The order of the levels of a one-electron model of Se³⁺

In the continuum in three dimensions, H = −½∇² + V(r) in atomic units, with V(r) = −(4 + 30/(1 + 3.2(e^(1.4r) − 1)))/r. The parameters are round model values. A level's label starts with its number of radial nodes plus ℓ + 1. In what order do the bound levels come, as 31 spin-½ particles fill them, and how short a proof does each step have?

Bounds are rounded outwards (lower ones down, upper ones up), and each staircase's heights away from the curve that it bounds, sometimes with an extra margin. Gaps between levels come from the printed numbers.

At a fixed energy ε, w = √r times the radial function obeys w″ = Qw in the variable ln r, with Q = (ℓ + ½)² + 2r²(V − ε). By Sturm's theorem its zeros count the sector's levels below ε, and raising Q can only remove zeros. So a staircase above Q can prove that one level is below ε, and a staircase below Q that the next is above. The table lists consecutive levels from a validated integration, leaving out the deepest, with the running number of states. It then gives the gap to the next level, between the middles of their intervals and relative to the lower one's binding energy, a separating ε, and the fewest steps found for the two staircases, with at most 60 each and round radii.

level | E between | states | gap | ε | steps
2s | −63.55 and −63.54 | 4 | 8.5% | – | none found
2p | −58.14 and −58.13 | 10 | 79% | −35 | 7 + 6
3s | −12.03 and −12.02 | 12 | 16% | – | none found
3p | −10.05 and −10.04 | 18 | 36% | −8 | 22 + 8
3d | −6.397 and −6.396 | 28 | 57% | −5 | 13 + 12
4s | −2.744 and −2.743 | 30 | 21% | – | none found
4p | −2.170 and −2.169 | 36 | 41% | −1.7 | 21 + 10
4d | −1.272 and −1.271 | 46 | 21% | −1.19 | 46 + 32
5s | −0.9996 and −0.9995 | 48 | 16% | −0.89 | 52 + 60
5p | −0.8379 and −0.8378 | 54 | – | – | –
In this model the 31 particles leave five places free in 4p.

Two of these pairs of staircases are written out below. On a step of height ±k², let a be k times its length in ln r. Then y = w′/w becomes k(y + k tanh a)/(k + y tanh a) for +k², and k(y − k tan a)/(k + y tan a) for −k². A finite first step starts w at y = k, and the last step adds a zero if it's entered with y < −k. A wall is an infinitely high step, which starts w at zero or ends the count. Each row gives the radius where a step ends, its height (proved in interval arithmetic), a, the new y and the zeros so far. The proof itself uses unrounded a and y.

For 3p < −8, Q = 2.25 − 8r + 16r² − 300r/(16e^(1.4r) − 11), and a staircase above Q must give at least two zeros:
r | height | a | y | zeros
0.018 | 2.26 | – | 1.503 | 0
0.0295 | 1.12 | 0.5228 | 1.196 | 0
0.04 | 0.47 | 0.2087 | 0.9839 | 0
0.05 | −0.07 | 0.05904 | 0.7938 | 0
0.059 | −0.54 | 0.1216 | 0.6218 | 0
0.069 | −0.94 | 0.1518 | 0.4312 | 0
0.079 | −1.35 | 0.1573 | 0.2332 | 0
0.092 | −1.73 | 0.2004 | −0.03271 | 0
0.105 | −2.18 | 0.1951 | −0.3260 | 0
0.12 | −2.59 | 0.2149 | −0.7086 | 0
0.145 | −3.02 | 0.3289 | −1.512 | 0
0.265 | −3.63 | 1.149 | 7.496 | 1
0.44 | −5.25 | 1.162 | 0.2586 | 1
0.52 | −4.63 | 0.3595 | −0.5263 | 1
0.59 | −3.82 | 0.2468 | −1.093 | 1
0.66 | −2.81 | 0.1879 | −1.612 | 1
0.74 | −1.42 | 0.1363 | −2.179 | 1
0.83 | 0.43 | 0.07526 | −2.839 | 1
0.97 | 3.87 | 0.3066 | −3.948 | 1
1.2 | 10.89 | 0.7022 | −7.081 | 1
1.85 | 39.47 | 2.719 | 7.268 | 2
∞ | wall | – | – | 2

For 3d > −8, Q = 6.25 − 8r + 16r² − 300r/(16e^(1.4r) − 11), and a staircase below Q must give no zeros:
r | height | a | y | zeros
0.098 | 1.62 | – | 1.273 | 0
0.14 | 0.48 | 0.2471 | 0.9970 | 0
0.185 | −0.39 | 0.1741 | 0.6927 | 0
0.235 | −1.03 | 0.2428 | 0.3775 | 0
0.54 | −1.54 | 1.032 | −1.127 | 0
0.7 | −0.43 | 0.1702 | −1.758 | 0
0.94 | 1.85 | 0.4010 | −2.443 | 0
∞ | 7.07 | – | k ≈ 2.659 | 0

For 3d < −5, Q = 6.25 − 8r + 10r² − 300r/(16e^(1.4r) − 11), and a staircase above Q must give at least one zero:
r | height | a | y | zeros
0.081 | 6.26 | – | 2.502 | 0
0.13 | 2.16 | 0.6953 | 1.673 | 0
0.175 | 0.62 | 0.2341 | 1.246 | 0
0.215 | −0.4 | 0.1302 | 0.9244 | 0
0.265 | −1.08 | 0.2173 | 0.5809 | 0
0.33 | −1.69 | 0.2852 | 0.1767 | 0
0.54 | −2.17 | 0.7255 | −1.021 | 0
0.64 | −1.58 | 0.2136 | −1.570 | 0
0.75 | −0.6 | 0.1229 | −2.222 | 0
0.89 | 1.07 | 0.1770 | −3.273 | 0
1.1 | 4.37 | 0.4429 | −6.892 | 0
1.8 | 21.38 | 2.277 | 5.146 | 1
∞ | wall | – | – | 1

For 4s > −5, Q = 0.25 − 8r + 10r² − 300r/(16e^(1.4r) − 11), and a staircase below Q must give at most three zeros:
r | height | a | y | zeros
0.00175 | 0.13 | – | 0.3606 | 0
0.0051 | −0.09 | 0.3209 | 0.1864 | 0
0.0093 | −0.36 | 0.3605 | −0.03560 | 0
0.0135 | −0.62 | 0.2934 | −0.2773 | 0
0.021 | −1.07 | 0.4570 | −0.9054 | 0
0.033 | −1.73 | 0.5945 | −3.357 | 0
0.093 | −4.27 | 2.141 | −0.03797 | 1
0.14 | −5.64 | 0.9714 | −3.598 | 1
0.83 | −8.43 | 5.168 | 0.6609 | 3
1.1 | −5.71 | 0.6730 | −1.019 | 3
1.45 | −1.64 | 0.3538 | −2.113 | 3
∞ | 5.74 | – | k ≈ 2.396 | 3